The magnetization curve of the spin-½ Heisenberg tetramerized chain

Each cell n ∈ ℤ has spins aₙ, bₙ, cₙ and dₙ of length ½ (ħ = 1), and

H = H₀ − h Sᶻ_total, with H₀ = Σₙ [aₙ·bₙ + bₙ·cₙ + cₙ·dₙ − dₙ·aₙ₊₁].

Bound M, the ground state's Sᶻ per cell, for h ≥ 0.

Bounds on energies, M and h are rounded outwards (lower ones down, upper ones up). Widths come from the printed bounds.

Let e(h) be the ground-state energy per cell. At h = 1.6, the translates of

K = 0.1 a₁·b₁ + 0.9 a₂·b₂ + 0.6 b₁·c₁ + 0.4 b₂·c₂ + c₁·d₁ − d₁·a₂ − 0.1 aᶻ₁ − 1.5 aᶻ₂ − 0.6 bᶻ₁ − bᶻ₂ − 1.2 cᶻ₁ − 0.4 cᶻ₂ − 1.6 dᶻ₁

add up to H. The lowest sectors of K begin at −2.666 for total Sᶻ = ½ (35 states), −2.767 for 3/2 (21), −2.7746 for 5/2 (7) and −2.7 for 7/2 (1). So e(1.6) ≥ −2.7746.

Below, L ≤ e comes in the same way from clusters of up to ten spins, with the best added operator that cancels between translates. These are separate certificates, which are not printed, and L(1.6) = −2.76499 improves on the bound from K. A matrix-product state with ⟨H₀⟩ ≤ ε and magnetization m (both rounded safely) gives e ≤ U = ε − hm, rounded up. Reversing all spins shows that M ≥ 0 for h > 0. A ground state at h is a trial state at h′, so (h′ − h)M ≤ U(h) − L(h′), and the best h′ on each side gives the last column. A cluster certificate proves M = 2 for h > 1.708.

h | ε | m | U | L | proved M
0 | −1.6982 | 0 | −1.6982 | −1.6995 | within ±0.0058
0.2 | −1.6982 | 0 | −1.6982 | −1.6996 | 0 to 0.012
0.4 | −1.6982 | 0 | −1.6982 | −1.7005 | 0 to 0.39
0.6 | −1.3097 | 0.766 | −1.7693 | −1.7752 | 0.34 to 0.98
0.8 | −1.1648 | 1 | −1.9648 | −1.96498 | 0.948 to 1.001
1 | −1.1648 | 1 | −2.1648 | −2.16496 | 0.9991 to 1.0004
1.2 | −1.1648 | 1 | −2.3648 | −2.36496 | 0.99955 to 1.00048
1.4 | −1.1648 | 1 | −2.5648 | −2.56498 | 0.9997 to 1.0010
1.6 | −1.1648 | 1 | −2.7648 | −2.76499 | 0.99 to 1.68
1.8 | 0.5 | 2 | −3.1 | −3.1 | 2

The trial energy −1.6982 exceeds L(0.4) by at most 0.0023, so M ≤ 0.0023/(0.4 − h) below 0.4. For 0 < h ≤ 0.3, this keeps M within 0 to 0.023. The trial state at h = 0 has, averaged over n, ⟨aₙ·bₙ⟩ = −0.642, ⟨bₙ·cₙ⟩ = −0.272, ⟨cₙ·dₙ⟩ = −0.642 and ⟨dₙ·aₙ₊₁⟩ = 0.141.

The trial energy −1.1648 − h exceeds L(0.8) by at most 0.00018 and L(1.6) by at most 0.00019, so 1 − 0.00018/(h − 0.8) ≤ M ≤ 1 + 0.00019/(1.6 − h) in between. For 1 ≤ h ≤ 1.4, this keeps M within 0.9991 to 1.0010, where 1 is 1/2 of saturation. The trial state at h = 0.8 has, averaged over n, ⟨aᶻₙ⟩ = 0.447, ⟨bᶻₙ⟩ = 0.053, ⟨cᶻₙ⟩ = 0.053, ⟨dᶻₙ⟩ = 0.447, ⟨aₙ·bₙ⟩ = −0.149, ⟨bₙ·cₙ⟩ = −0.643, ⟨cₙ·dₙ⟩ = −0.149 and ⟨dₙ·aₙ₊₁⟩ = 0.224.

At h = 1.2, the rows 0.8 and 1.6 give (−1.96498 + 2.3648)/0.4 ≤ M ≤ (−2.3648 + 2.76499)/0.4. That interval depends on the cluster (a run of sites in the order a₁, b₁, c₁, d₁, a₂, …) as follows. The row a₁…c₂ beats the −2.7746 of K on the same cluster, because K has only simple weights and no other added operator.

best of up to three clusters of each length, by the sum of both L | L(0.8) | L(1.6) | M(1.2) | width, as a part of saturation | time
a₁…a₂ | −1.977 | −2.801 | 0.96 to 1.10 | 7.0% | 0.07 s
a₁…b₂ | −1.9744 | −2.7734 | 0.976 to 1.022 | 2.3% | 0.1 s
a₁…c₂ | −1.9727 | −2.7666 | 0.980 to 1.005 | 1.3% | 0.2 s
b₁…a₃ | −1.9665 | −2.7665 | 0.9957 to 1.0043 | 0.43% | 0.4 s
b₁…b₃ | −1.96529 | −2.76546 | 0.9987 to 1.0017 | 0.15% | 2 s
first table (up to 10 spins) | −1.96498 | −2.76499 | 0.99955 to 1.00048 | 0.047% | 9 s

The rounded table can't prove an exactly flat plateau, but it limits how wide one can be. A state of magnetization M has ⟨H₀⟩ ≥ L + hM for every row of the first table. To be a ground state it must lie at or below every trial energy, which is possible only between the fields listed here for chosen values of M.

M | ⟨H₀⟩ ≥ | lowest h | highest h
0 | −1.6995 | 0 | (−1.3097 + 1.6995)/0.766 ≤ 0.51
1 | −1.16496 | (−1.16496 + 1.3097)/(1 − 0.766) ≥ 0.61 | (0.5 + 1.16496)/(2 − 1) ≤ 1.67